Stark shift of 2-bromotoluene at 40 kV/cm

Treat 2-bromotoluene (SMILES Cc1ccccc1Br) as a rigid rotor with principal axes a, b and c, ignoring nuclear spin. Its calculated dipole (B3LYP/def2-SVPD) is 1.53 D along the a axis and 0.4 D along the b axis. With no angular momentum about the field, a state is a function of the field's direction n = (x, y, z) in the frame (a, b, c). In GHz, with its rounded rotational constants, a coupling of 0.5034 per D·kV/cm and L = −i n×∇ on the unit sphere,

H = 2.74 L_x² + 0.976 L_y² + 0.723 L_z² − 30.8x − 8.1y.

Bound its lowest eigenvalue E, and how well 40 kV/cm orients the dipole. All claims are about this model, not about experiment.

Bounds, including derived ones and any figure marked "at least", are rounded outwards (lower ones down, upper ones up), and the field term's minimum is rounded down. Gaps and percentages come from the printed bounds.

The field term alone gives E ≥ −31.8473. To use the kinetic energy, take Barta's bound E ≥ min Hψ/ψ with ψ = exp(k·n). The linear part of this local energy is (1.699k_x − 30.8)x + (3.463k_y − 8.1)y, when k_z = 0, and the rest is −2.74(n×k)_x² − 0.976(n×k)_y² − 0.723(n×k)_z². Cancelling the linear part, with k ≈ (18.1, 2.34, 0), proves E ≥ −336, worse than before. The better choice k = (3.6, 0.8, 0) has

Hψ/ψ ≈ −24.6836x − 5.3296y − 0.4627x² + 4.1645xy − 9.3701y² − 14.4026z².

Add 14.403(x² + y² + z² − 1), which is zero, and complete the squares:

13.94(x + 0.1494y − 0.8853)² + 4.722(y − 0.1739)² + 0.00044z² − 25.4725.

Done in exact fractions, this gives E ≥ −25.473.

From above, k = (4.1, 0.88, 0) has |⟨n⟩| = coth 2|k| − 1/(2|k|) = 0.8807644, with |k| = 4.193376, and energy (0.8807644/4.193376)(0.8495·4.1² + 1.7315·0.88² − 30.8·4.1 − 8.1·0.88). Hence E ≤ −24.739.

For a convergent ladder, keep the spherical harmonics up to J, and within the rest replace the field term by its minimum, about −31.8473. That lowers H and leaves only shell J + 1 coupled; higher shells lie above 0.723(J + 2)(J + 3) − 31.8473. At J = 0 the coupled levels solve E = −30.8²/[3(−30.15 − E)] − 8.1²/[3(−28.38 − E)], the rest of shell 1 lies at −28.13, and the bound is the least of all these.

J | lower | Ritz (upper) | gap/|E| | time
0 | −39 | 0 | 158% | 4 ms
1 | −37 | −17 | 81% | 5 ms
2 | −31.8 | −22.7 | 37% | 6 ms
3 | −27.0 | −24.2 | 11% | 6 ms
4 | −24.94 | −24.68 | 1.1% | 7 ms
5 | −24.771 | −24.753 | 0.073% | 8 ms
6 | −24.76186 | −24.76093 | 0.0038% | 10 ms
7 | −24.761454 | −24.761416 | 0.00015% | 10 ms
8 | −24.761441 | −24.761438 | 1.2×10⁻⁵% | 20 ms

So the exponentials miss E by 2.9% from below and 0.091% from above, and the ladder passes them at J = 4 and J = 5. Second-order perturbation theory, −(30.8²/1.699 + 8.1²/3.463)/3 = −192, is too low by at least 160. Harmonic libration about the field, with quanta 6.786 and 8.333, gives half their sum less 31.8473, or −24.29, too high by at least 0.47. Taken alone, the dipole along a gives [−24.007, −24.006] and the dipole along b gives [−3.7773, −3.7772]; their sum is too low by at least 3.0.

E is concave in the field, and its slope against the relative field is −√(30.8² + 8.1²)⟨cos⟩, for the angle between dipole and field. At 39.6 and 40.4 kV/cm it is at least −24.4809 and −25.04218, against at most −24.76143 midway. So (−24.4809 + 24.76143)/0.01 ≤ √(30.8² + 8.1²)⟨cos⟩ ≤ (−24.76143 + 25.04218)/0.01, and for 2-bromotoluene ⟨cos⟩ lies in [0.88085, 0.88156]. The last Ritz state has ⟨n⟩ = (0.863, 0.185, 0), uncertified, for a dipole along (0.967, 0.254, 0). The next eigenvalue of this H, 1.699 above E without a field, lies in [−16.32586, −16.32581] by the last row's matrices, which is 8.43557 to 8.43564 above it.

Gaps and ratios use the printed bounds unless stated. Intermediate decimals and uncertified values are each rounded from full precision. The comparisons with E use the table's best bounds, which are tighter than the worked exponentials'.